⁷⁵Kr in the p3/2–f5/2–p1/2 shell model with a contact force, spin 1/2

⁷⁵Kr is modelled as eight protons and eleven neutrons outside an inert ⁵⁶Ni core, in the finite basis of the orbits 1p3/2, 0f5/2 and 1p1/2 at ε = 0, 0.8 and 1.1 MeV. They interact only through the contact force −C b³ δ(r₁ − r₂), for oscillator orbitals of length b, with C = 80 MeV for pairs of isospin 0 and 60 MeV for isospin 1. Bound E, the lowest of the 90 levels with spin I = 1/2.

Bounds are rounded outwards (lower ones down, upper ones up). Gaps come from the printed numbers.

Diagonal elements of the interaction V, in MeV:
p3/2–p3/2, J = 0…3: −2.16, −1.73, −0.43, −1.73
p3/2–f5/2, J = 1…4: −1.97, −0.78, −0.41, −0.78 (T = 0) and 0, −0.14, 0, −0.47 (T = 1)
p3/2–p1/2, J = 1, 2: −2.88, −1.73 (T = 0) and 0, −0.86 (T = 1)
f5/2–f5/2, J = 0…5: −2.19, −1.58, −0.50, −0.89, −0.21, −1.39
f5/2–p1/2, J = 2, 3: −0.44, −1.10 (T = 0) and −0.49, 0 (T = 1)
p1/2–p1/2, J = 0, 1: −1.08, −1.44
Between J = 0 pairs in p3/2, f5/2, p1/2, V ≈ [−2.16, −1.01, −1.53; −1.01, −2.19, −0.71; −1.53, −0.71, −1.08].

Average over all determinants of protons (p3/2)⁴ (f5/2)⁴, neutrons (p3/2)⁴ (f5/2)⁶ (p1/2)¹. Pair counts times means of the unrounded V, isospin 0 then 1, are 10·(−1.72861) + 18·(−0.72026) for p3/2–p3/2, 20·(−0.82145) + 60·(−0.20536) for p3/2–f5/2, 2·(−2.16077) + 6·(−0.54019) for p3/2–p1/2, 14·(−1.25076) + 31·(−0.43777) for f5/2–f5/2 and 2·(−0.82145) + 8·(−0.20536) for f5/2–p1/2. With Σε = 9.1, this centroid, taken without regard to spin, is −91.83.

H is the sum over 171 pairs of V + (ε₁ + ε₂)/18, whose lowest eigenvalues, with their (J, T), are at least −4.522 (1, 0), −4.001 (0, 1), −2.605 (1, 0), −1.839 (3, 0) and −1.703 (2, 0). So E ≥ 171·(−4.522) ≥ −773.27. By Sasaki's bound one pair state holds at most (19 − 1)/2 = 9 pairs, so filling the multiplets gives E ≥ 27·(−4.522) + 27·(−4.001) + 27·(−2.605) + 63·(−1.839) + 27·(−1.703) ≥ −462.30.

Minimizing ⟨H⟩ over two-body density matrices that obey necessary conditions gives a lower bound. Coupled to good angular momentum, the matrix has 63 entries, with ⟨I²⟩ = 3/4 and ⟨T²⟩ ≥ 15/4. D, Q and G require ⟨O†O⟩ ≥ 0 for O = aa, a†a† and a†a, and T1 and T2 require ⟨O†O + OO†⟩ ≥ 0 for a†a†a† and a†a†a, in blocks labelled by the rank and isospin of O. Where a row's optimum clearly violates a block not yet imposed, one is named. The last row gives up isospin averaging, to fix exactly Z = 8 valence protons.
conditions | blocks, largest size | E ≥ | gap | violated eigenvalue | time
D | 10, 5 | −514.07 | 3630% | G(1, 0): −26 | 40 ms
DQ | 20, 5 | −117.94 | 131% | G(1, 0): −0.80 | 30 ms
DG | 22, 8 | −111.61 | 75% | Q(2, 0): −0.26 | 50 ms
DQG | 32, 8 | −107.50 | 38% | T2(7/2, 1/2): −0.050 | 50 ms
+T1 | 45, 22 | −107.50 | 38% | T2(7/2, 1/2): −0.050 | 0.1 s
+T2 | 60, 66 | −106.51 | 30% | – | 1 s
+sharp Z | 64, 130 | −104.72 | 14% | – | 22 s
From above, diagonalization (822 states, 0.3 s) gives −103.15. So −104.72 ≤ E ≤ −103.15 MeV, with the lower bound from the +sharp Z row, whose own certificate isn't printed. Gaps to that upper bound are shares of 11.32 MeV, the trial state's gain below the centroid.

In the trial state, the DQG certificate's squares make up its gap of 4.35 MeV (G 78%, Q 22%). Of its 12 G blocks, these matter most. Listed, from unrounded values, are the lowest eigenvalue at the DQ optimum, the MeV lost if the block is dropped, its squares' value in the trial state, and the main transitions in its leading square.
block | eigenvalue | loss | value | transitions
(3, 0) | −0.41 | 1.7 | 1.68 | 76% f5/2→f5/2, 19% f5/2→p1/2
(1, 0) | −0.80 | 1.1 | 0.29 | 82% p3/2→p3/2, 14% f5/2→p3/2
(5, 0) | −0.18 | 0.36 | 0.80 | 100% f5/2→f5/2
(2, 0) | −0.56 | 0.33 | 0.43 | 51% f5/2→p1/2, 33% f5/2→p3/2, 9% p1/2→f5/2
(0, 1) | −0.02 | 0.016 | 0.03 | 90% p3/2→p3/2, 10% p1/2→p1/2
(4, 0) | −0.29 | 0.0074 | 0.08 | 90% f5/2→p3/2, 10% p3/2→f5/2

The orbits' occupations (uncertified), and the number of pairs in the fullest J = 0 isotriplet:
optimum | p3/2 | f5/2 | p1/2 | pairs
DQ | 6.86 | 9.20 | 2.94 | 8.51
DQG | 7.71 | 7.49 | 3.80 | 3.35
+T1 | 7.71 | 7.49 | 3.80 | 3.35
+T2 | 7.86 | 7.24 | 3.90 | 3.14
diagonalization | 7.95 | 7.18 | 3.87 | 2.97

The lowest level of each of these spins, with the same H, has these two lower bounds and upper bound:
I | DQG | +T2, proton number fixed exactly | E ≤
1/2 | −107.50 | −104.72 | −103.15
3/2 | −107.40 | −105.10 | −103.27
5/2 | −107.16 | −105.17 | −104.80
7/2 | −106.79 | −104.73 | −102.64
9/2 | −106.26 | −104.10 | −103.49
11/2 | −105.44 | −103.24 | −102.34
13/2 | −104.39 | −102.02 | −101.95
These figures can't order I = 3/2 against I = 5/2. Above the I = 5/2 level, I = 9/2 lies at 0.70 to 1.68, I = 1/2 lies at 0.08 to 2.02 and I = 7/2 lies at 0.07 to 2.53 MeV, and I = 11/2 and 13/2 lie above it too.